Weighted clusters for the spin-1/2 XY model on a five-coordinated trigonal net, J = (1, 1, 0.8), Δ = 0

Spins 1/2 sit on an infinite five-coordinated trigonal net. Its 3D cell has six sites (A1 to A6), and A3(0,0,−1) is A3 shifted by (0,0,−1) cells. Each cell's 15 bonds form three symmetry classes:
class 1, J₁ = 1: A1–A5, A2–A3, A4–A6 (making dimers)
class 2, J₂ = 1: A1–A3(0,0,−1), A1–A6, A2–A4(0,−1,−1), A2–A5(−1,−1,1), A3–A6(0,0,−1), A4–A5(−1,0,0) (making chains)
class 3, J₃ = 0.8: A1–A2, A1–A2(1,1,0), A3–A4, A3–A4(0,−1,0), A5–A6(0,0,−1), A5–A6(1,0,−1) (making chains)
H = Σ J (SˣᵢSˣⱼ + SʸᵢSʸⱼ + Δ SᶻᵢSᶻⱼ) counts each bond once, with Δ = 0 and ħ = 1. Bound the ground-state energy per site, e.

Bounds are rounded outwards (lower ones down, upper ones up). Unless stated otherwise, gaps and percentages come from the printed numbers.

Let t₁, t₂, t₃ be the means of ⟨SˣSˣ + SʸSʸ⟩ over each class and z₁, z₂, z₃ those of ⟨SᶻSᶻ⟩ over each class. Then e = 0.5 t₁ + t₂ + 0.8 t₃. One bond splits by its total Sᶻ, with levels −0.5, 0.5, 0 in classes 1 and 2; −0.4, 0.4, 0 in class 3. Term by term, e ≥ −(3/2) × 0.5 − 0.4 = −1.1500.

Any state bounds e from above. These repeat a unit along the given cell vectors, perhaps with commuting or disjoint gates on top, so that interval arithmetic can evaluate them on the infinite lattice.
optimized unit | repeated by | e ≤
18 unentangled spins | (1,0,0) (0,1,0) (0,0,3) | −0.4885
18 spins with 45 commuting gates exp(−iθSᶻSᶻ), one a bond, in local axes | (1,0,0) (0,1,0) (0,0,3) | −0.5192
one 16-site and one 2-site cluster | (1,0,0) (0,1,0) (0,0,3) | −0.5064
one 16-site and one 2-site cluster joined by three 4-site and two 3-site gates | (1,0,0) (0,1,0) (0,0,3) | −0.5158

For Anderson's cluster bound, spread one cell's total couplings, 3 for t₁, 6 for t₂, 4.8 for t₃, 0 for z₁, 0 for z₂ and 0 for z₃, over the matching terms in a cluster, to make an operator W. Averaged over its symmetry copies, ⟨W⟩ = 6e in the ground state, so e ≥ λ/6 for its lowest eigenvalue λ. The weights can be tuned, and other terms added with weights that cancel over equivalent places, since neither changes that average. These are six of 50 clusters tried with tuned weights, each the best trade-off of bound and simplicity in its size range, except V, picked as a weaker contrast:
I, a pentagon with one of its 15 neighbours: A1, A2, A3, A4, A6, A6(0,0,−1)
II, a pentagon with three of its 15 neighbours: A1, A2, A3, A4, A6, A6(0,0,−1), A5, A1(0,0,1)
III, A1 with its five neighbours and four further sites: A1, A5, A6, A3(0,0,−1), A2(1,1,0), A2, A6(0,0,−1), A3, A5(0,0,1), A4
IV, a pentagon with seven of its 15 neighbours: A1, A2, A3, A4, A6, A1(0,0,1), A5(0,0,1), A6(0,0,−1), A5, A2(1,1,0), A3(0,0,−1), A4(0,−1,−1)
V, a class-1 bond with six of its eight neighbours and four further sites: A1, A5, A6(0,0,−1), A2(1,1,0), A6, A2(1,1,−1), A2, A6(1,0,−1), A3, A4(1,0,−1), A1(0,0,−1), A5(0,0,1)
VI, a pentagon with nine of its 15 neighbours: A1, A2, A3, A4, A6, A1(0,0,1), A5(0,0,1), A6(0,0,−1), A5, A5(−1,0,0), A2(1,1,0), A3(0,0,−1), A4(0,−1,−1), A4(0,−1,0)

The table has certified lower bounds on e, with the number of free weights in brackets. The gap is from a row's best bound to the best trial state's energy, relative to that energy's magnitude, 0.5192.
cluster | sites | bonds by class | equal weights | tuned weights | added pair terms | added four-site terms | gap | seconds
I | 6 | 2+2+2 | −0.6894 | −0.6680 (6) | −0.6651 (12) | −0.6641 (22) | 28% | 0.2
II | 8 | 3+3+3 | −0.6552 | −0.6094 (12) | −0.5944 (30) | not run | 14% | 0.4
III | 10 | 3+4+5 | −0.6405 | −0.5915 (18) | −0.5734 (50) | not run | 10% | 2
IV | 12 | 4+6+6 | −0.6154 | −0.5809 (26) | −0.5658 (78) | not run | 9.0% | 9
V | 12 | 3+6+6 | −0.6565 | −0.5984 (10) | −0.5912 (22) | not run | 14% | 2
VI | 14 | 4+7+8 | −0.6138 | −0.5729 (32) | not run | not run | 10% | 22
On IV, tuned weights close 36% of the gap from −0.6154 and added pair terms 16%. The 10 sites of III beat the 12 of V by 0.0178.

Number the sites of V from 1 to 12. Each row's terms share its weight evenly.
for | terms | equal weight | mean in a ground state of that W | tuned weight
t₁ | 1–2 | 1 | −0.049 | 1.7
t₁ | 7–9, 8–10 | 2 | −0.420 | 1.3
t₂ | 1–5, 2–6 | 2 | −0.372 | 1
t₂ | 3–9, 4–10 | 2 | −0.199 | 4
t₂ | 3–11, 4–12 | 2 | −0.364 | 1
t₃ | 1–4, 2–3 | 1.6 | −0.272 | 3
t₃ | 1–7, 2–8 | 1.6 | −0.161 | 2
t₃ | 5–12, 6–11 | 1.6 | −0.303 | −0.2
z₁ | 1–2 | 0 | −0.005 | 0.1
z₁ | 7–9, 8–10 | 0 | −0.179 | −0.1
z₂ | 1–5, 2–6 | 0 | −0.136 | 0.2
z₂ | 3–9, 4–10 | 0 | −0.040 | −1.7
z₂ | 3–11, 4–12 | 0 | −0.128 | 1.5
z₃ | 1–4, 2–3 | 0 | −0.071 | 0.2
z₃ | 1–7, 2–8 | 0 | −0.034 | −0.3
z₃ | 5–12, 6–11 | 0 | −0.089 | 0.1
Equal weights let t₁ be −0.420 on 7–9 but −0.049 on the equivalent 1–2. Tuning gives these two terms the weights 0.65 and 1.7, and both means become −0.171 in a mixture of the tuned W's lowest states. For total Sᶻ = 0, 1, 2, 3, 4, W's lowest levels are −3.5906, −3.5539, −3.4621, −3.2145, −2.6693, and no other sector goes below the least of them. With these rounded weights, interval Cholesky factorization proves W ≥ −3.5907, so e ≥ −0.5985. The table's −0.5984 comes from a separate certificate, with the weights tuned to seven decimals.

That optimum still tells apart operators that the lattice makes equivalent. Added terms equalize the sets (a), (b) and (c) in turn, each the best of up to four tried, using four of the twelve further free weights.
set | added terms | mean just before its turn | weight
(a) | SˣSˣ + SʸSʸ on 1–3, 2–4 | 0.036 | 0.8
(a) | SˣSˣ + SʸSʸ on 1–9, 2–10 | 0.012 | −0.5
(a) | SˣSˣ + SʸSʸ on 5–9, 6–10 | −0.041 | −0.3
(b) | SˣSˣ + SʸSʸ on 3–12, 4–11 | −0.057 | 0.5
(b) | SˣSˣ + SʸSʸ on 7–11, 8–12 | −0.101 | −0.5
(c) | SˣSˣ + SʸSʸ on 1–10, 2–9 | 0.198 | −0.5
(c) | SˣSˣ + SʸSʸ on 5–7, 6–8 | 0.216 | 0.5
The 16 earlier weights are now 2, 1, 1.5, 2.9, 1.6, 3.3, 1.4, 0.1, 0, 0, −0.1, −0.6, 0.7, 0, 0.2, −0.2. With this rounding, W ≥ −3.5503, so e ≥ −0.5918, a gain of 0.0067. With unrounded weights, the three steps bring 64%, 25% and 11% of the gain. The table's −0.5912 comes from a separate certificate, with all 22 free weights tuned to seven decimals.

The best lower bound is the table's entry for IV with added pair terms, whose certificate isn't printed. So −0.5658 ≤ e ≤ −0.5192, which is 0.0307 to 0.0773 below the unentangled state's −0.4885.
uncertified mean | optimum of cluster IV | best trial state | difference × coefficient in e
t₁ | −0.1375 | −0.1598 | −0.0112
t₂ | −0.3018 | −0.2573 | 0.0445
t₃ | −0.2439 | −0.2275 | 0.0131
z₁ | −0.0241 | −0.0219 | 0.0000
z₂ | −0.0620 | −0.0368 | 0.0000
z₃ | −0.0421 | −0.0252 | 0.0000
The last column adds up to 0.0464, which differs from cluster IV's gap of 0.0466 owing to rounding.

Retuning cluster IV, without added terms, at other values of Δ gives these bounds, beside some of its uncertified means:
Δ | e ≥ | z₁ | z₂ | z₃
−0.6 | −0.5150 | −0.001 | −0.06 | −0.04
−0.4 | −0.5344 | −0.01 | −0.07 | −0.04
−0.2 | −0.5564 | −0.01 | −0.07 | −0.05
0.2 | −0.6080 | −0.03 | −0.08 | −0.06
0.4 | −0.6381 | −0.04 | −0.09 | −0.06
0.8 | −0.7127 | −0.07 | −0.11 | −0.09
Used as a trial state at another Δ, the original ground state has energy e + (0.5 z₁ + z₂ + 0.8 z₃)(Δ), which can't be below that row's bound. Since e ≤ −0.5192, Δ = 0.8 gives 0.5 z₁ + z₂ + 0.8 z₃ ≥ (−0.7127 + 0.5192)/0.8 ≥ −0.242 and Δ = −0.6 gives 0.5 z₁ + z₂ + 0.8 z₃ ≤ (−0.5150 + 0.5192)/(−0.6) ≤ −0.007.